Which of P, Q, G, T1 and T2 are needed: 7 electrons in 6 orbitals of HOO···CH₃···SiH₃ with C 2.11 Å from O5 and 2.10 Å from Si

The reacting complex HOO···CH₃···SiH₃, with C 2.11 Å from O5 and 2.10 Å from Si, in a straight line. Its heavy atoms lie in the xy plane. Bond lengths in Å: C–H3 1.08. We keep 7 electrons in 6 atom-centred combinations of ROHF/6-31G orbitals of the doublet, and freeze the other 36. They are 1 = sp(C→H3), 2 = s(H3), 3 = pz(O5), 4 = sp(C→Si), 5 = sp(Si→C), 6 = p(O5).

H = Σ h_pq E_pq + ½ Σ (pq|rs)(E_pq E_rs − δ_qr E_ps), where E_pq = a_p†a_q + b_p†b_q, and a and b annihilate up and down electrons. Our bounds are for this finite model, defined by these rounded integrals, with h_pq = h_qp, (pq|rs) = (qp|rs) = (rs|pq) and all others zero. Repulsion integrals under 2 were replaced by their mean field. All energies are in millihartree.
h11 = −2612, h22 = −2175, h33 = −2962, h44 = −2474, h55 = −1593, h66 = −2981, h12 = −440, h13 = 7, h14 = −49, h15 = −75, h16 = 12, h23 = 3, h24 = −38, h25 = −44, h26 = −5, h34 = −5, h36 = −9, h45 = −225, h46 = −54, h56 = −17
(11|11) = 786, (11|22) = 494, (11|33) = 249, (11|44) = 619, (11|55) = 288, (11|66) = 266, (22|22) = 831, (22|33) = 228, (22|44) = 377, (22|55) = 235, (22|66) = 234, (33|33) = 811, (33|44) = 231, (33|55) = 140, (33|66) = 730, (44|44) = 692, (44|55) = 345, (44|66) = 246, (55|55) = 455, (55|66) = 144, (66|66) = 813
(12|12) = 14, (14|14) = 66, (15|15) = 3, (24|24) = 4, (36|36) = 41, (45|45) = 13, (46|46) = 2
(11|12) = 3, (11|13) = 3, (11|14) = 15, (11|15) = 13, (11|16) = 6, (11|24) = 7, (11|26) = −3, (11|34) = 2, (11|36) = 2, (11|45) = −14, (11|46) = −2, (11|56) = 2, (22|12) = 23, (22|14) = 19, (22|15) = 11, (22|16) = 3, (22|24) = −6, (22|26) = −6, (22|34) = 4, (22|36) = 5, (22|45) = 3, (33|12) = 3, (33|14) = −23, (33|15) = 6, (33|16) = 8, (33|23) = 4, (33|24) = −6, (33|26) = 4, (33|45) = −4, (33|46) = −11, (33|56) = 5, (44|12) = −14, (44|13) = 3, (44|14) = 34, (44|15) = 9, (44|24) = 12, (44|46) = −2, (44|56) = 2, (55|13) = 2, (55|14) = 24, (55|15) = −2, (55|24) = 8, (55|25) = −4, (55|45) = 26, (66|12) = 3, (66|14) = −27, (66|15) = 6, (66|16) = 9, (66|23) = 3, (66|24) = −6, (66|26) = 5, (66|45) = −6, (66|46) = −12, (66|56) = 6
(12|14) = 4, (12|45) = 2, (14|15) = −4, (14|25) = 2, (14|45) = 7, (14|46) = −2

We want the energy E of the lowest doublet to within 0.5. In which order should the standard conditions be added, and which make others redundant? The variational 2-RDM (two-electron reduced density matrix) lower bound, or bootstrap, is a semidefinite program. Its unknowns are the one- and two-body moments (expectation values), and it minimizes ⟨H⟩ under conditions that the true state meets. The moments that it finds, the minimizer, need not be those of any state. They can be taken real, and averaged over spin rotations. For an open shell, averaging over rotations makes the program smaller but the bound weaker. They obey the sum rules ⟨N⟩ = 7, ⟨E_pq N⟩ = 7⟨E_pq⟩ and ⟨S²⟩ = ¾. The usual conditions are ⟨O†O⟩ ≥ 0 for every O that removes two electrons (the P condition), adds two (Q) or moves one (G), and each splits into a singlet and a triplet block by the spin of O. We start with G alone. We leave aside doublet T2, which is by far the largest block. At each step we try several further conditions, and keep the cheapest that meets the target, or else the cheapest that gains at least three quarters as much as the best.

For orbital 1, say, α1 = a1†a1, β1 = b1†b1, α1′ = 1 − α1, n1 = E11, m1 = 2 − n1, q1 = n1 − 1, S1 is its spin, and z1 and s1 project on zero and single occupation. A configuration lists the number of electrons in each orbital. The upper bound comes from a trial state, here the lowest doublet eigenvector, at −11721.248. Its main configurations, with their weights rounded down, are 112111 33.5%, 202111 16.2%, 112201 14.1%, 022111 8.2%, 112021 7.1%, 202201 5.7%. Numbers are computed in floating point unless they are called proved. Proved bounds are rounded outwards. Unproved energies and gains can be off by 1 in their last digit, as we round them so that they add up. Working uses the printed numbers, an expectation value given without working uses the unrounded moments, and a 0 may be a small number rounded.

Step 1. G alone gives −11758.201, which leaves a gap of 36.953. We show a few of the moments, rounded, in units of 10⁻³. We mostly pick ones that differ a lot from the trial state's, or that a test below depends on.
moment | meaning | trial state | minimizer
m3 | holes in pz(O5) | 0 | 341
q6 | excess electrons in p(O5) | 35 | 428
s5 | sp(Si→C) singly occupied | 606 | 633
z3 | pz(O5) empty | 0 | −112
E41² | a pair from sp(C→H3) to sp(C→Si) | −7 | −83
E52² | a pair from s(H3) to sp(Si→C) | −7 | −80
E63² | a pair from pz(O5) to p(O5) | 0 | −314
Against the trial state, the minimizer changes the terms of H that move no electrons by −35.90. Among the others, it saves most on moving a pair from pz(O5) to p(O5) (−12.87), then a pair from sp(C→H3) to sp(C→Si) (−5.00).

To find the numbered tests, we scan thousands of simple inequalities at the minimizer, and pick a few that it breaks, favouring short ones with a large estimated gain.

(1) This tests a diagonal element of Q on pz(O5), with u = a3†b3†.
⟨u†u⟩ = ⟨α3′β3′⟩ = ⟨z3⟩ = −112, which is impossible. The trial state gives 0.

(2) This tests the amplitude for moving an electron from sp(C→Si) to sp(Si→C) with the P operators u = a5b5, v = a4b5 and w = a2b2.
⟨u†u⟩ = ⟨α5β5⟩ = ⟨½ + ½ q5 − ½ s5⟩ = 500 + ½(−135) − ½(633) = 116
⟨v†v⟩ = ⟨α4β5⟩ = ⟨¼ + ¼ q4 + ¼ q5 + ¼ q4q5 − ⅓ S4·S5⟩ = 250 + ¼(72) + ¼(−135) + ¼(−346) − ⅓(−434) ≈ 292
⟨w†w⟩ = ⟨α2β2⟩ = ⟨½ + ½ q2 − ½ s2⟩ = 500 + ½(−142) − ½(595) = 131.5
⟨u†v⟩ = ⟨a5†a4β5⟩ = ⟨½ E54n5⟩ = ½(370) = 185
⟨u†w⟩ = ⟨a5†b5†b2a2⟩ = ⟨½ E52²⟩ = ½(−80) = −40
⟨v†w⟩ = ⟨a4†b5†b2a2⟩ = ⟨½ E42E52⟩ = ½(−16) = −8
For O = 5u − 3v + w, ⟨O†O⟩ = 25(116) + 9(292) + 131.5 − 30(185) + 10(−40) − 6(−8) = −242.5, which is impossible. The trial state gives 214.

Erdahl's T1 condition is ⟨O†O + OO†⟩ ≥ 0 for any sum O of products of three annihilators. The three-body terms cancel. T2 is like T1, but for products of a creator followed by two annihilators. Doublet or quartet limits O to that spin.
A condition's cost is its number of Lagrange multipliers: one for an equation or inequality, and r(r + 1)/2 for each spin block with r rows, which makes 2034 for P, Q and G. Its least eigenvalue is that of its matrix at the current minimizer, in the moments' units, with a row for each distinct product of operators. Its gain is the rise in the bound when we add it and solve again.
condition | cost | least eigenvalue | gain
singlet P | 231 | −37 | 3.500
triplet P | 120 | −4.1 | 1.623
singlet Q | 231 | −297 | 31.435
triplet Q | 120 | −27 | 4.260
doublet T1 | 2485 | −290 | 33.503
quartet T1 | 210 | −33 | 15.460
quartet T2 | 4095 | −66 | 15.689
We keep singlet Q, and the gap falls to 5.518.

Step 2. The unit is now 10⁻⁴.
moment | meaning | trial state | minimizer
q6 | excess electrons in p(O5) | 354 | 704
s6 | p(O5) singly occupied | 9542 | 9209
m3q6 | holes in pz(O5) times excess electrons in p(O5) | 4 | 246
E64 | an electron from sp(C→Si) to p(O5) | 1878 | 2035
E51E42 | electrons from sp(C→H3) to sp(Si→C) and from s(H3) to sp(C→Si) | 117 | 526

(3) This tests the amplitude for moving an electron from sp(Si→C) to p(O5) with the P operators u = a1a2, v = a4a5 and w = a4a6.
⟨u†u⟩ = ⟨α1α2⟩ = ⟨¼ + ¼ q1 + ¼ q2 + ¼ q1q2 + ⅓ S1·S2⟩ = 2500 + ¼(1226) + ¼(−1402) + ¼(−4075) + ⅓(−4336) ≈ −8.1, which is already impossible
⟨v†v⟩ = ⟨α4α5⟩ = ⟨¼ + ¼ q4 + ¼ q5 + ¼ q4q5 + ⅓ S4·S5⟩ = 2500 + ¼(963) + ¼(−1310) + ¼(−3641) + ⅓(−4408) ≈ 34
⟨w†w⟩ = ⟨α4α6⟩ = ⟨¼ + ¼ q4 + ¼ q6 + ¼ q4q6 + ⅓ S4·S6⟩ = 2500 + ¼(963) + ¼(704) + ¼(−194) + ⅓(−540) ≈ 2688
⟨u†v⟩ = ⟨a4†a5†a2a1⟩ = ⟨⅙ E41E52 − ⅙ E51E42⟩ = ⅙(400) − ⅙(526) = −21
⟨u†w⟩ = ⟨a4†a6†a2a1⟩ = ⟨⅙ E41E62 − ⅙ E61E42⟩ = ⅙(146) − ⅙(52) ≈ 15.7
⟨v†w⟩ = ⟨a6†a5α4⟩ = ⟨⅙ E65 + ⅙ E65q4 − ⅙ E45E64⟩ = ⅙(440) + ⅙(−815) − ⅙(1677) = −342
For O = 8u + 8v + w, ⟨O†O⟩ = 64(−8.1) + 64(34) + 2688 + 128(−21) + 16(15.7) + 16(−342) ≈ −3563, which is impossible. The trial state gives 998.

(4) This tests the spins and occupations of pz(O5) and p(O5) with the Q operators u = a3†b6† and v = b3†a6†.
⟨u†u⟩ = ⟨α3′β6′⟩ = ⟨¼ m3 − ¼ m3q6 − ⅓ S3·S6⟩ = ¼(181) − ¼(246) − ⅓(−18) = −10.25, which is already impossible
⟨v†v⟩ = ⟨β3′α6′⟩ = ⟨¼ m3 − ¼ m3q6 − ⅓ S3·S6⟩ = ¼(181) − ¼(246) − ⅓(−18) = −10.25, which is already impossible
⟨u†v⟩ = ⟨−a3†b6†b3a6⟩ = ⟨⅔ S3·S6⟩ = ⅔(−18) = −12
For O = u + v, ⟨O†O⟩ = −10.25 + (−10.25) + 2(−12) = −44.5, which is impossible. The trial state gives 0.1.

condition | cost | least eigenvalue | gain
singlet P | 231 | −126 | 1.513
triplet P | 120 | −31 | 1.153
triplet Q | 120 | −34 | 1.244
doublet T1 | 2485 | −94 | 4.660
quartet T1 | 210 | −41 | 1.355
quartet T2 | 4095 | −78 | 3.226
We keep doublet T1, and the gap falls to 0.858.

Step 3.
moment | meaning | trial state | minimizer
m3 | holes in pz(O5) | 4 | 63
q6 | excess electrons in p(O5) | 354 | 460
m3q6 | holes in pz(O5) times excess electrons in p(O5) | 4 | 78
S1·S5 | spin correlation of sp(C→H3) and sp(Si→C) | −132 | −150
E64 | an electron from sp(C→Si) to p(O5) | 1878 | 1942

(5) This tests the amplitude for moving an electron from sp(C→Si) to p(O5) with the Q operators u = a3†b6† and v = a3†b4†.
⟨u†u⟩ = ⟨α3′β6′⟩ = ⟨¼ m3 − ¼ m3q6 − ⅓ S3·S6⟩ = ¼(63) − ¼(78) − ⅓(−4) ≈ −2.4, which is already impossible
⟨v†v⟩ = ⟨α3′β4′⟩ = ⟨¼ m3 − ¼ m3q4 − ⅓ S3·S4⟩ = ¼(63) − ¼(0) − ⅓(10) ≈ 12.4
⟨u†v⟩ = ⟨−b6†b4α3′⟩ = ⟨−⅓ E64m3 + ⅙ E63E34⟩ = −⅓(21) + ⅙(19) ≈ −3.8
For O = 5u + v, ⟨O†O⟩ = 25(−2.4) + 12.4 + 10(−3.8) ≈ −86, which is impossible. The trial state gives 1.1.

(6) This tests the amplitude for moving an electron from sp(C→H3) to sp(C→Si) with the T1 operators u = a1a2a5, v = a2a4a5 and w = a1a2a4, writing (u,v) for ⟨u†v + vu†⟩.
(u,u) = ⟨α1α2α5 + α1′α2′α5′⟩ = ⟨¼ + ¼ q1q2 + ¼ q1q5 + ¼ q2q5 + ⅓ S1·S2 + ⅓ S1·S5 + ⅓ S2·S5⟩ = 36
(v,v) = ⟨α2α4α5 + α2′α4′α5′⟩ = ⟨¼ + ¼ q2q4 + ¼ q2q5 + ¼ q4q5 + ⅓ S2·S4 + ⅓ S2·S5 + ⅓ S4·S5⟩ = 124
(w,w) = ⟨α1α2α4 + α1′α2′α4′⟩ = ⟨¼ + ¼ q1q2 + ¼ q1q4 + ¼ q2q4 + ⅓ S1·S2 + ⅓ S1·S4 + ⅓ S2·S4⟩ = 16
(u,v) = ⟨a4†a1 − a4†a1α2 − a4†a1α5⟩ = ⟨⅙ E41 − ⅙ E41q2 − ⅙ E41q5 + ⅙ E21E42 + ⅙ E51E45⟩ = 70
(u,w) = ⟨−a5†a4 + a5†a4α1 + a5†a4α2⟩ = ⟨−⅙ E54 + ⅙ E54q1 + ⅙ E54q2 − ⅙ E14E51 − ⅙ E24E52⟩ = −22
(v,w) = ⟨−a5†a1 + a5†a1α2 + a5†a1α4⟩ = ⟨−⅙ E51 + ⅙ E51q2 + ⅙ E51q4 − ⅙ E21E52 − ⅙ E41E54⟩ = −34
For O = 4u − 2v + w, (O,O) = 16(36) + 4(124) + 16 − 16(70) + 8(−22) − 4(−34) = −72, which is impossible. The trial state gives 12.9.

condition | cost | least eigenvalue | gain
singlet P | 231 | −9.7 | 0.103
triplet P | 120 | −1.7 | 0.011
triplet Q | 120 | −7.1 | 0.137
quartet T1 | 210 | −8.0 | 0.140
quartet T2 | 4095 | −4.5 | 0.096
The last addition has cut the gain of triplet P from 1.153 to 0.011. We keep triplet Q, and the gap falls to 0.721.

Step 4. The unit is now 10⁻⁵.
moment | meaning | trial state | minimizer
m3 | holes in pz(O5) | 41 | 414
S1·S5 | spin correlation of sp(C→H3) and sp(Si→C) | −1319 | −1478
S4·S6 | spin correlation of sp(C→Si) and p(O5) | −3962 | −4588
E64 | an electron from sp(C→Si) to p(O5) | 18776 | 19379
E51E45 | electrons from sp(C→H3) to sp(Si→C) and from sp(Si→C) to sp(C→Si) | 1493 | 1755
Against the trial state, the minimizer changes the terms of H that move no electrons by −0.63. Among the others, it saves most on moving an electron from sp(C→Si) to p(O5) (−1.10).

(7) This tests the amplitude for moving an electron from sp(C→H3) to sp(C→Si) with the T1 operators u = a1a2a5, v = a2a4a5 and w = a1a4a5.
(u,u) = ⟨α1α2α5 + α1′α2′α5′⟩ = ⟨¼ + ¼ q1q2 + ¼ q1q5 + ¼ q2q5 + ⅓ S1·S2 + ⅓ S1·S5 + ⅓ S2·S5⟩ = 353
(v,v) = ⟨α2α4α5 + α2′α4′α5′⟩ = ⟨¼ + ¼ q2q4 + ¼ q2q5 + ¼ q4q5 + ⅓ S2·S4 + ⅓ S2·S5 + ⅓ S4·S5⟩ = 1210
(w,w) = ⟨α1α4α5 + α1′α4′α5′⟩ = ⟨¼ + ¼ q1q4 + ¼ q1q5 + ¼ q4q5 + ⅓ S1·S4 + ⅓ S1·S5 + ⅓ S4·S5⟩ = 929
(u,v) = ⟨a4†a1 − a4†a1α2 − a4†a1α5⟩ = ⟨⅙ E41 − ⅙ E41q2 − ⅙ E41q5 + ⅙ E21E42 + ⅙ E51E45⟩ = 687
(u,w) = ⟨−a4†a2 + a4†a2α1 + a4†a2α5⟩ = ⟨−⅙ E42 + ⅙ E42q1 + ⅙ E42q5 − ⅙ E12E41 − ⅙ E52E45⟩ = −435
(v,w) = ⟨−a2†a1 + a2†a1α4 + a2†a1α5⟩ = ⟨−⅙ E21 + ⅙ E21q4 + ⅙ E21q5 − ⅙ E41E24 − ⅙ E51E25⟩ = −666
For O = 8u − 4v + w, (O,O) = 64(353) + 16(1210) + 929 − 64(687) + 16(−435) − 8(−666) = −2719, which is impossible. The trial state gives 483.

condition | cost | least eigenvalue | gain
singlet P | 231 | −43 | 0.040
triplet P | 120 | 2.1 | 0.000
quartet T1 | 210 | −56 | 0.136
quartet T2 | 4095 | −81 | 0.283
The last addition has raised the gain of quartet T2 from 0.096 to 0.283. We keep quartet T2, and the gap falls to 0.438.

That meets the target. Have later blocks made earlier ones redundant? We try without each, as long as one of P, Q and G stays whole to keep the moments bounded.
without | cost saved | gap
singlet G | 666 | 4.833
triplet G | 666 | 1.369
singlet Q | 231 | 2.373
doublet T1 | 2485 | 1.303
triplet Q | 120 | 0.762
quartet T2 | 4095 | 0.721
The target needs each of these.

T2′ extends T2 by letting each of its two squares add its own single annihilators, on any of the same orbitals, to O.
We are left with singlet G, triplet G, singlet Q, doublet T1, triplet Q and quartet T2, which cost 8263 and leave 0.438. For comparison, P, Q and G leave 3.321, and all nine blocks leave 0.352. Adding all of T2′ to those, at a cost of 30201, would leave 0.041.

For the member of the multiplet with Sz = S, which S₊ annihilates, instead of the average over rotations, P, Q and G alone would cost 5772 and leave an energy gap of 1.351.

For the conditions that we kept, the Lagrange multipliers write H as a constant plus terms with nonnegative expectation values (a sum-of-squares certificate, too long to print). Rounding them and the trial state, checking in exact arithmetic and rounding the result outwards proves −11721.686 ≤ E ≤ −11721.247.
Evaluating the certificate in the trial state shows where the remaining gap is, rounded so as to add up: 0.181 in singlet G, 0.054 in triplet G, 0.023 in singlet Q, 0.106 in doublet T1, 0.001 in triplet Q and 0.073 in quartet T2.